Frustrating spins 1/2 on a triangle of triangles

All 9 sites have spin s = 1/2. H = Σ J Sᵢ·Sⱼ over 12 bonds:
J = 1 on 1–2, 1–3, 1–9, 3–4, 4–5, 4–6, 6–7, 7–8, 7–9
J = x on 2–3, 5–6, 8–9
As x rises from 0, bound the first point x* at which the ground state's total spin changes.

Bounds are rounded outwards (lower ones down, upper ones up), and the intercepts and slopes of the states' lines are rounded up. Percentages come from the printed bounds.

Write H = A + xB. For x ≤ 0, Lieb–Mattis applies to the sublattices {1,4,7} and {2,3,5,6,8,9}, of spins 3×1/2 = 3/2 and 6×1/2 = 3, so S = 3/2. Let E be the lowest energy with S = 3/2, and F that of the other 4 sectors. Certified diagonalization (<0.1 s) gives, at x = 0:
S | multiplets | energy ≥ | slope ⟨B⟩ ≤
1/2 | 42 | −3.246 | 0.317
3/2 | 48 | −3.610 | 0.680
5/2 | 27 | −2.151 | 0.634
7/2 | 8 | −0.117 | 0.684
9/2 | 1 | 2.249 | 0.751

Split B into solvable pieces:
  S₂·S₃ ≥ −(1/2)×(1/2 + 1) = −0.75; likewise S₅·S₆ and S₈·S₉
So B ≥ −3×0.75 = −2.25. By Weyl, F ≥ −3.246 − 2.25x while E's state at x = 0 gives E ≤ −3.609 + 0.68x, so x* ≥ 0.363/2.93 ≥ 0.123.

E and F are concave, so they lie above their chords and below their states' lines ⟨A⟩ + x⟨B⟩. The spin holds while one of E's lines is under F's chords, and has changed once one of F's lines is under E's chords. A coarse scan first finds the spin changed at x = 1, so start there.
x = 1: E ≥ −3.076 with line −2.668 − 0.406x, and F ≥ −3.562 (S = 1/2) with line −2.64 − 0.921x.
  −3.609 + 0.68x minus F's chord is −0.363 at 0 and 0.633 at 1, so x* ≥ 1×0.363/0.996 ≥ 0.36.
  −2.64 − 0.921x minus E's chord is 0.97 at 0 and −0.485 at 1, so x* ≤ 1×0.97/1.455 ≤ 0.67.
x = 0.5: E ≥ −3.282 with line −3.591 + 0.622x, and F ≥ −3.255 (S = 1/2) with line −3.089 − 0.33x.
  [0, 0.5] is safe: at worst, at 0.5, −3.280 < −3.255.
  −3.591 + 0.622x minus F's chord is −0.025 at 0.5 and 0.593 at 1, so x* ≥ 0.5 + 0.5×0.025/0.618 ≥ 0.520.
  −3.089 − 0.33x minus E's chord is 0.028 at 0.5 and −0.343 at 1, so x* ≤ 0.5 + 0.5×0.028/0.371 ≤ 0.538.
x = 0.55: E ≥ −3.2505 with line −3.5857 + 0.6097x, and F ≥ −3.2723 (S = 1/2) with line −3.0605 − 0.3848x.
  −3.5857 + 0.6097x minus F's chord is −0.02585 at 0.5 and 0.021935 at 0.55, so x* ≥ 0.5 + 0.05×0.02585/0.047785 ≥ 0.5270.
  −3.0605 − 0.3848x minus E's chord is 0.0291 at 0.5 and −0.02164 at 0.55, so x* ≤ 0.5 + 0.05×0.0291/0.05074 ≤ 0.5287.
x = 0.528: E ≥ −3.264 with line −3.5886 + 0.6151x, and F ≥ −3.2641 (S = 1/2) with line −3.0734 − 0.3609x.
  −3.5886 + 0.6151x minus F's chord is −0.02605 at 0.5 and 0.0002728 at 0.528, so x* ≥ 0.5 + 0.028×0.02605/0.0263228 ≥ 0.5277.
  −3.0734 − 0.3609x minus E's chord is 0.0000448 at 0.528 and −0.021395 at 0.55, so x* ≤ 0.528 + 0.022×0.0000448/0.0214398 ≤ 0.5281.

So 0.5277 ≤ x* ≤ 0.5281. The width is 0.076% of the lower end, and Weyl's bound reached 23% of that end. To first order in x, S = 1/2 would cross at (−3.246 + 3.61)/(0.68 − 0.317) ≈ 1.00. Classical spins start to cant near 0.500. Further diagonalization finds a ground state with S = 1/2 at x = 0.53, 1, 1.5, 2, 3, 5 and 10.